Lower bounds from spin-reflection positivity for [6]radialene in the Hubbard model

The molecule is C₁₂H₁₂, with the SMILES C=C1C(=C)C(=C)C(=C)C(=C)C1=C. Its 12 carbons, numbered in that order, have one π orbital each, and the 12 bonds are 1–2–3–4, 5–6, 7–8, 9–10, 11–12, 2–11, 3–5, 5–7, 7–9 and 9–11. The Hamiltonian is H = −t Σ hᵢⱼ + U Σ nᵢ↑nᵢ↓, where hᵢⱼ = Σσ (c†ᵢσ cⱼσ + h.c.) hops along a bond. Here t = 1 and U = 8, so energies are in units of t.

E(M) is the lowest energy of this finite lattice model with 12 π electrons and Sᶻ = M, that is, with total spin at least M. We certify these energies and the spin gap.

Bounds are rounded outwards (lower ones down, upper ones up), unless marked ≈. Differences and percentages come from the printed numbers, and errors marked < are rounded up.

Atoms 1, 3, 6, 7, 10 and 11 form one sublattice, against six in the other, and we start from half the difference, M = 0. Exchange particles and holes for the down spins, with a sign on one sublattice. A state becomes a 924×924 matrix W, indexed by the occupations a of six up electrons and b of six down holes. H acts as L(W) = TW + WT + D∘W, where T is the spinless hopping, ∘ multiplies entries, and D(a, b) = 48 − 8a·b. The cross term is minus a Gram matrix.

Replacing a Hermitian W by |W| can't raise that term and changes no other, so some lowest state has W₀ ⪰ 0 (Lieb). If W ≻ 0 and L(W) ⪰ eW, then E(0) tr(W₀W) = tr(W₀L(W)) ≥ e tr(W₀W). This matrix form of Barta's bound needs only 924×924 factorizations for 853,776 amplitudes. The Hückel levels are ±2.414, ±1.618 (twice), ±0.618 (twice) and ±0.414. W = 1 has L(W) = 2T, so the lowest six give e ≈ 2×(−7.300) = −14.600. The best determinant found gives −2.93110 and a converged Lanczos vector −3.85920. Errors below are measured from the latter, as shares of the correlation energy between the two, 0.92810.

The matrix exp(−βT) is a projected spin-density-wave state, and multiplying its entries by exp(−gD), a Gutzwiller factor, keeps it positive. With tr W² = 1 and δ = 10⁻⁷ added to the diagonal, the largest e and the Rayleigh quotient bracket E(0) (a dash is below −100):

β | g = 0 | g = 0.05 | g = 0.1 | g = 0.2 | g = 0.3
0.1 | [−9.6, −2.0] | [−11.1, −1.5] | [−12.2, −1.0] | [−13.5, −0.5] | [−15, −0.2]
0.2 | [−5.8, −3.03] | [−8.1, −2.5] | [−10.0, −1.9] | [−12.4, −0.9] | [−13.6, −0.4]
0.3 | [−15, −3.09] | [−5.8, −3.09] | [−8.1, −2.5] | [−11.3, −1.3] | [−13.1, −0.6]
0.5 | [−58, −1.6] | [−12.4, −3.20] | [−5.3, −3.26] | [−9.6, −2.0] | [−12.1, −1.0]
1 | [–, 2.9] | [−39, −1.3] | [−11.6, −3.19] | [−7.3, −2.95] | [−10.6, −1.6]
2 | [–, 7.4] | [−66, 1.5] | [−24, −1.9] | [−9.2, −3.23] | [−9.7, −2.0]

The best lower bound here, at β = 0.5 and g = 0.1, errs by 155%, and the best upper bound, at the same point, by 65%. Lanczos vectors grown from W = 1 needn't be positive, so δ is tuned for their lower bounds.

steps | least eigenvalue of W | δ | E(0) ≥ | error | E(0) ≤ | error
4 | −0.004 | 0.03 | −6.12 | 244% | −3.221 | 69%
8 | −0.007 | 0.03 | −6.45 | 279% | −3.604 | 27%
12 | −0.005 | 0.03 | −8.07 | 454% | −3.742 | 13%
16 | −0.001 | 0.01 | −7.59 | 402% | −3.826 | 3.6%
24 | −9×10⁻⁵ | 0.001 | −5.35 | 161% | −3.8577 | 0.16%
32 | −8×10⁻⁵ | 3×10⁻⁴ | −4.49 | 68% | −3.85914 | 0.0065%
48 | 10⁻⁴ | 10⁻⁵ | −3.893 | 3.6% | −3.85920 | <0.002%

After 119 Lanczos steps, W's eigenvalues begin 0.374, 0.321, 0.231, 0.231 and 0.218. With δ = 10⁻⁹ it proves −3.85922 ≤ E(0) ≤ −3.85920, in 14 s. Other sectors go the same way.

M | size of W | free electrons | E(M) ≥ | E(M) ≤ | E(M) − E(M − 1)
0 | 924 | −14.600 | −3.8593 | −3.8592 | –
1 | 792 | −13.772 | −3.6556 | −3.6555 | [0.2036, 0.2038]
2 | 495 | −12.536 | −3.3917 | −3.3916 | [0.2638, 0.2640]
3 | 220 | −11.300 | −3.0241 | −3.0240 | [0.3675, 0.3677]
4 | 66 | −8.064 | −2.3023 | −2.3021 | [0.7217, 0.7220]
5 | 12 | −4.828 | −1.2407 | −1.2406 | [1.0614, 1.0617]
6 | 1 | 0.000 | 0.0000 | 0.0000 | [1.2406, 1.2407]

So the ground state is a singlet, and the lowest state of higher spin is 0.2036 to 0.2038 above it, against 0.828 for free electrons.